Completing the square for a sextic potential in two dimensions

(a) A particle in two dimensions has H = −∇² + V with V = r⁶/2 − r⁴/4 + r²/4 (ħ²/2m = 1). E₀ is its lowest energy. Bound E₀ from below by factorizing H, and from above by a trial state.
(b) As in (a), with V = 4r⁶ − r⁴/4 + r²/4.

Bounds are rounded outwards (lower ones down, upper ones up). Gaps, and the percentages by which bounds miss, come from the rounded numbers as printed.

(a) The ground state has no node, so work among radial states. Here ∇²ψ = ψ″ + ψ′/r, with weight r.

For real W(r), integrating ‖ψ′ + Wψ‖² by parts gives H = A†A + U, with A = d/dr + W and U = V + div W − W², where div W = W′ + W/r (it is enough to treat ψ that vanish near r = 0). As A†A ≥ 0, E₀ ≥ inf U, and a number lies under U if the difference can be written with no negative term.

With W = ar, U = r⁶/2 − r⁴/4 + (1/4 − a²)r² + 2a, and inf U is largest near a = 1.06. For W = r,
  div W = 2 and W² = r²
  U = r⁶/2 − r⁴/4 − 3r²/4 + 2
  U − 59/40 = r⁶/2 − r⁴/4 − 3r²/4 + 21/40 = (r² − 1)²(r²/2 + 1/8) + (5/8)(r² − 4/5)² ≥ 0
so E₀ ≥ 59/40 = 1.475.

With W = br³ + ar, U = (1/2 − b²)r⁶ − (2ab + 1/4)r⁴ + (−a² + 4b + 1/4)r² + 2a, and inf U is largest near a = 1.02 and b = 0.361. For W = 9r³/25 + 51r/50,
  div W = 36r²/25 + 51/25 and W² = 81r⁶/625 + 459r⁴/625 + 2601r²/2500
  U = 463r⁶/1250 − 2461r⁴/2500 + 406r²/625 + 51/25
  U − 61/30 = (r² − 4/3)²(463r²/1250 + 1/300) + 1/1350 ≥ 0
so E₀ ≥ 61/30 > 2.033.

Upper bound. The mean energy of any trial state is at least E₀. The state ψ = e^(−ar²/2) has ⟨rⁿ⁺²⟩/⟨rⁿ⟩ = (n + 2)/(2a), and kinetic energy a. So ⟨H⟩ = a + 3/a³ − 1/(2a²) + 1/(4a), which has a minimum near a = 1.68, and a = 3/2 gives E₀ ≤ 3/2 + 8/9 − 2/9 + 1/6 = 7/3 < 2.334.

A more flexible state does better. Take ψ = (1 + r²)φ with φ = e^(−5r²/4), so that ψ′/φ = −5r³/2 − r/2. Averaging over the normalized φ², ⟨rⁿ⁺²⟩/⟨rⁿ⟩ = (n + 2)/5, so ⟨r²⟩ = 2/5, ⟨r⁴⟩ = 8/25, ⟨r⁶⟩ = 48/125, ⟨r⁸⟩ = 384/625 and ⟨r¹⁰⟩ = 768/625. Then
  norm = ⟨r⁴ + 2r² + 1⟩ = 8/25 + 4/5 + 1 = 53/25
  kinetic = ⟨25r⁶/4 + 5r⁴/2 + r²/4⟩ = 12/5 + 4/5 + 1/10 = 33/10
  potential = ⟨r¹⁰/2 + 3r⁸/4 + r⁶/4 + r⁴/4 + r²/4⟩ = 384/625 + 288/625 + 12/125 + 2/25 + 1/10 = 1689/1250
and E₀ ≤ (33/10 + 1689/1250)/(53/25) = 2907/1325 < 2.194.

So 2.033 ≤ E₀ ≤ 2.194, a gap of 7.4% of the zero-point energy. Numerically (uncertified) E₀ ≈ 2.1708. On the same scale the lower bounds 1.475 and 2.033 miss it by 32% and 6.3%, and the upper bounds 2.334 and 2.194 by 7.5% and 1.1%. In the numerical state, and for the last W, ⟨A†A⟩ makes up 7% of E₀ − 61/30 and ⟨U − 61/30⟩ the other 93%.

(b) With W = ar, U = 4r⁶ − r⁴/4 + (1/4 − a²)r² + 2a, and inf U is largest near a = 1.86. For W = 2r,
  div W = 4 and W² = 4r²
  U = 4r⁶ − r⁴/4 − 15r²/4 + 4
  U − 5/2 = 4r⁶ − r⁴/4 − 15r²/4 + 3/2 = (r² − 7/12)²(4r² + 216/49) + 5r⁴/588 + 2r²/63 ≥ 0
so E₀ ≥ 5/2 = 2.5.

With W = br³ + ar, U = (4 − b²)r⁶ − (2ab + 1/4)r⁴ + (−a² + 4b + 1/4)r² + 2a, and inf U is largest near a = 1.77 and b = 1.12. For W = 11r³/10 + 53r/30,
  div W = 22r²/5 + 53/15 and W² = 121r⁶/100 + 583r⁴/150 + 2809r²/900
  U = 279r⁶/100 − 1241r⁴/300 + 344r²/225 + 53/15
  U − 88/25 = (279/100)r²(r² − 3/4)² + (29/600)(r² − 1/2)² + 113r²/14400 + 1/800 ≥ 0
so E₀ ≥ 88/25 = 3.52.

Upper bound. The state ψ = e^(−ar²/2) has ⟨rⁿ⁺²⟩/⟨rⁿ⟩ = (n + 2)/(2a), and kinetic energy a. So ⟨H⟩ = a + 24/a³ − 1/(2a²) + 1/(4a), which has a minimum near a = 2.90, and a = 3 gives E₀ ≤ 3 + 8/9 − 1/18 + 1/12 = 47/12 < 3.917.

A more flexible state does better. Take ψ = (1 + 3r²/2)φ with φ = e^(−9r²/4), so that ψ′/φ = −27r³/4 − 3r/2. Averaging over the normalized φ², ⟨rⁿ⁺²⟩/⟨rⁿ⟩ = (n + 2)/9, so ⟨r²⟩ = 2/9, ⟨r⁴⟩ = 8/81, ⟨r⁶⟩ = 16/243, ⟨r⁸⟩ = 128/2187 and ⟨r¹⁰⟩ = 1280/19683. Then
  norm = ⟨9r⁴/4 + 3r² + 1⟩ = 2/9 + 2/3 + 1 = 17/9
  kinetic = ⟨729r⁶/16 + 81r⁴/4 + 9r²/4⟩ = 3 + 2 + 1/2 = 11/2
  potential = ⟨9r¹⁰ + 183r⁸/16 + 61r⁶/16 + r⁴/2 + r²/4⟩ = 1280/2187 + 488/729 + 61/243 + 4/81 + 1/18 = 7045/4374
and E₀ ≤ (11/2 + 7045/4374)/(17/9) = 15551/4131 < 3.765.

So 3.520 ≤ E₀ ≤ 3.765, a gap of 6.6% of the zero-point energy. Numerically (uncertified) E₀ ≈ 3.7213. On the same scale the lower bounds 2.500 and 3.520 miss it by 33% and 5.4%, and the upper bounds 3.917 and 3.765 by 5.3% and 1.2%. In the numerical state, and for the last W, ⟨A†A⟩ makes up 6% of E₀ − 88/25 and ⟨U − 88/25⟩ the other 94%.